7 repelling beads joined by 10 springs

Classical beads a to g move in a plane. Each of the springs ab, af, bc, bg, cd, cg, de, dg, ef, eg has the energy r²/2, and each of the 21 pairs of beads adds −ln r, r being their distance. Springs can cross. Enclose the lowest energy E₀.

Bounds are rounded outwards (lower ones down, upper ones up), the best c down, and energies in other dimensions up. Gaps come from the printed bounds.

For any w > 0, −ln r ≥ m(w) − wr²/2 with m = (1 + ln w)/2, and equality at w = 1/r². Giving each pair a weight w leaves Σ m(w) plus a quadratic form in the positions, with the matrix Ω = L − L(w), where L is the springs' graph Laplacian and L(w) that of the weights. So Ω ⪰ 0 proves E₀ ≥ Σ m(w).

Equal weights. The degrees are 2, 3, 3, 3, 3, 2, 4, and det(λ − L) = λ(λ³ − 10λ² + 29λ − 21)(λ³ − 10λ² + 31λ − 29). Its lowest nonzero root, 1.08777, must cover the eigenvalue 7w of L(w), so w = 0.1553 (rounded down) and E₀ ≥ −9.06.

Paths. There are 10, 9, 2 pairs at graph distances D = 1, 2, 3. Try w = c/D². By Cauchy–Schwarz a pair's r² is at most D times the sum of r² along a shortest path, so it loads each spring there by c/D, shared equally among such paths. The loads, divided by c, are
ab ef: 1 + 3/2 + 1/3 = 2.8333
bg eg: 1 + (5/2)/2 + (1/3)/3 = 2.3611
af: 1 + 2/2 + (2/3)/3 = 2.2222
bc de: 1 + (3/2)/2 + (2/3)/3 = 1.9722
cd: 1 + 1/2 + (2/3)/3 = 1.7222
cg dg: 1 + (1/2)/2 + (1/3)/3 = 1.3611
Loads up to 1 keep Ω ⪰ 0, so c ≈ 0.3529. The unrounded c gives m ≈ −0.0207, −0.7139, −1.1193 and E₀ ≥ −8.88. Testing Ω directly allows c = 0.4678, for −5.92.

Free weights. E is convex in the Gram matrix of the beads, so its minimum in 6 dimensions is easy to find, and its unrounded distances give the best w, here rounded down.
pairs | D | r | w | m
ab ef | 1 | 1.792 | 0.311 | −0.0840
af | 1 | 1.469 | 0.463 | 0.1150
bc de | 1 | 1.531 | 0.426 | 0.0733
bg eg | 1 | 1.371 | 0.531 | 0.1835
cd | 1 | 1.410 | 0.503 | 0.1564
cg dg | 1 | 0.995 | 1.01 | 0.5050
ac df | 2 | 3.216 | 0.0967 | −0.6681
ae bf | 2 | 2.560 | 0.152 | −0.4419
ag fg | 2 | 2.619 | 0.145 | −0.4655
bd ce | 2 | 2.356 | 0.18 | −0.3574
be | 2 | 2.274 | 0.193 | −0.3225
ad cf | 3 | 3.523 | 0.0805 | −0.7597
Ω has the diagonal 0.752, 1.207, 0.704, 0.704, 1.207, 0.752, 0.628, and exact elimination finds only the positive pivots 0.752, 0.576, 0.282, 0.278, 0.02, 0.003. So E₀ ≥ −4.081. Weights of 14 digits (<0.01 s) give −4.063469, and with the best of 150 descents in 2D,
−4.063469 ≤ E₀ ≤ −4.063468.

Relative to the spring energy, which the virial theorem fixes at 10.5, the gap is 48% with equal weights, 46% with paths, 18% with the best c and under 0.0001% with free weights. The relaxed optimum spans 2 dimensions (numerically), with Σx² = 11.0, 4.66 along its principal axes. In 1D the best found is −0.994.